Bounds on the spread of a 5σg hole in SiO₂

SiO₂ is linear, in the order O–Si–O along z. It has O–Si = 1.52 Å. Ĥ is the Coulomb Hamiltonian of 12 electrons (18 more are frozen) in 10 orbitals: 5σg² 4σu² 2πu⁴ 1πg⁴ of Hartree–Fock (RHF) in cc-pVDZ, and the 4 virtual combinations closest to the STO-3G space. Its rounded integrals define a finite-basis problem, not the continuum one. Energies are in eV, with totals counted from E(RHF) = −438.629 Eh. The Fock levels are 5σg −17.57 (74% on O), 4σu −15.22 (88% on O), 2πu −14.79 (73% on O), 1πg −13.57 (100% on O), 6σg 4.33 (57% on Si), 3πu 5.55 (74% on Si) and 5σu 23.57 (66% on Si). Percentages are uncertified weights of orbitals on sets of like atoms and, below, of vectors in excitations i → a of the RHF determinant (only the largest are listed).

ψ is the lowest of 1844 ¹Ag states (in D₂h). An electron is suddenly removed from 5σg. Bound the probability F(t) that the ion is left less than t above ψ, from k Lanczos steps on the normalized hole state. Their diagonal and off-diagonal elements a_k and b_k are fixed by its first 2k energy moments (ψ comes from an untimed, verified diagonalization). Bounds are rounded outwards. Widths are taken from the printed bounds; other table entries, intermediate steps and diagnostics use unrounded values.

The 5σg spin orbital has occupation 0.9863, and its hole spreads over 3488 ²Ag states with mean a₁ = 18.407, against Koopmans' 17.57. The variance, b₁² = 6.057², is 52% 4σu 1πg → 3πu, 24% 4σu² → 6σg and 10% 5σg 2πu → 3πu. By Cantelli, F(10) ≤ 6.057²/(6.057² + 8.407²) ≈ 0.342 and F(34) ≥ 15.593²/(6.057² + 15.593²) ≈ 0.868.

With a₂ = 36.384 and b₂ = 12.818, the orthonormal polynomials at t = 22 are p₁ = 3.593/6.057 = 0.5932 and p₂ = (−14.384×0.5932 − 6.057)/12.818 = −1.1382. So a line at 22 can hold at most 1/(1 + 0.5932² + 1.1382²) ≈ 0.378. It does so when the Lanczos matrix is extended to 3×3 with the diagonal element 22 − 12.818×0.5932/(−1.1382) ≈ 28.7, which gives the rounded weights 0.5927 at 14.7, 0.3778 at 22 and 0.0295 at 46.8. By the Chebyshev–Markov–Stieltjes inequalities, its weight below t, without and with that line, encloses the true one: F(22) is in [0.592, 0.971]. No gap is needed.

The chain goes on with (a, b) = (55.8, 18.0), (76.3, 24.2), …, and 32 steps take 380 ms. The table bounds F(t), and its last row the most that any cell of a fine partition of the energy axis can hold:
t | k = 1 | k = 2 | k = 4 | k = 8 | k = 16 | k = 32
10 | [0, 0.342] | [0, 0.117] | [0, 0.006] | [0, 0.001] | [0, 0.001] | [0, 0.001]
14 | [0, 0.655] | [0, 0.462] | [0, 0.083] | [0, 0.007] | [0, 0.001] | [0, 0.001]
16 | [0, 0.864] | [0, 0.846] | [0, 0.840] | [0, 0.837] | [0, 0.837] | [0.811, 0.832]
18 | [0, 0.996] | [0.081, 0.955] | [0.666, 0.872] | [0.816, 0.851] | [0.831, 0.844] | [0.840, 0.843]
20 | [0.064, 1] | [0.383, 0.965] | [0.786, 0.877] | [0.833, 0.854] | [0.836, 0.851] | [0.842, 0.843]
22 | [0.259, 1] | [0.592, 0.971] | [0.816, 0.886] | [0.837, 0.861] | [0.841, 0.855] | [0.842, 0.854]
26 | [0.610, 1] | [0.772, 0.982] | [0.836, 0.921] | [0.841, 0.899] | [0.846, 0.880] | [0.853, 0.857]
34 | [0.868, 1] | [0.881, 0.999] | [0.915, 0.996] | [0.935, 0.993] | [0.956, 0.991] | [0.976, 0.988]
any one line | ≤ 1 | ≤ 0.94 | ≤ 0.87 | ≤ 0.85 | ≤ 0.84 | ≤ 0.84

Diagonalization (uncertified) finds the main lines 0.83 at 16.00 (80% 5σg hole), 0.051 at 28.28 (39% 4σu 1πg → 3πu), 0.015 at 29.58 (44% 5σg 2πu → 3πu) and 0.053 at 32.11 (19% 5σg² → 6σg). By k = 32, at least 16% of the 5σg hole is provably outside its strongest line.

For each hole, the same bounds on F at a window's two ends bound the weight in it:
hole | occupation | a₁ | b₁ | k | heaviest Ritz line | window | weight in it
5σg | 0.986 | 18.41 | 6.06 | 32 | 0.831 at 16.00 | 14 to 18 | [0.840, 0.843]
4σu | 0.977 | 16.43 | 6.99 | 32 | 0.883 at 14.02 | 12 to 16 | [0.882, 0.884]
2πu | 0.987 | 15.50 | 5.93 | 32 | 0.868 at 13.35 | 11 to 15 | [0.867, 0.869]
1πg | 0.985 | 14.44 | 6.61 | 32 | 0.886 at 12.19 | 10 to 14 | [0.885, 0.886]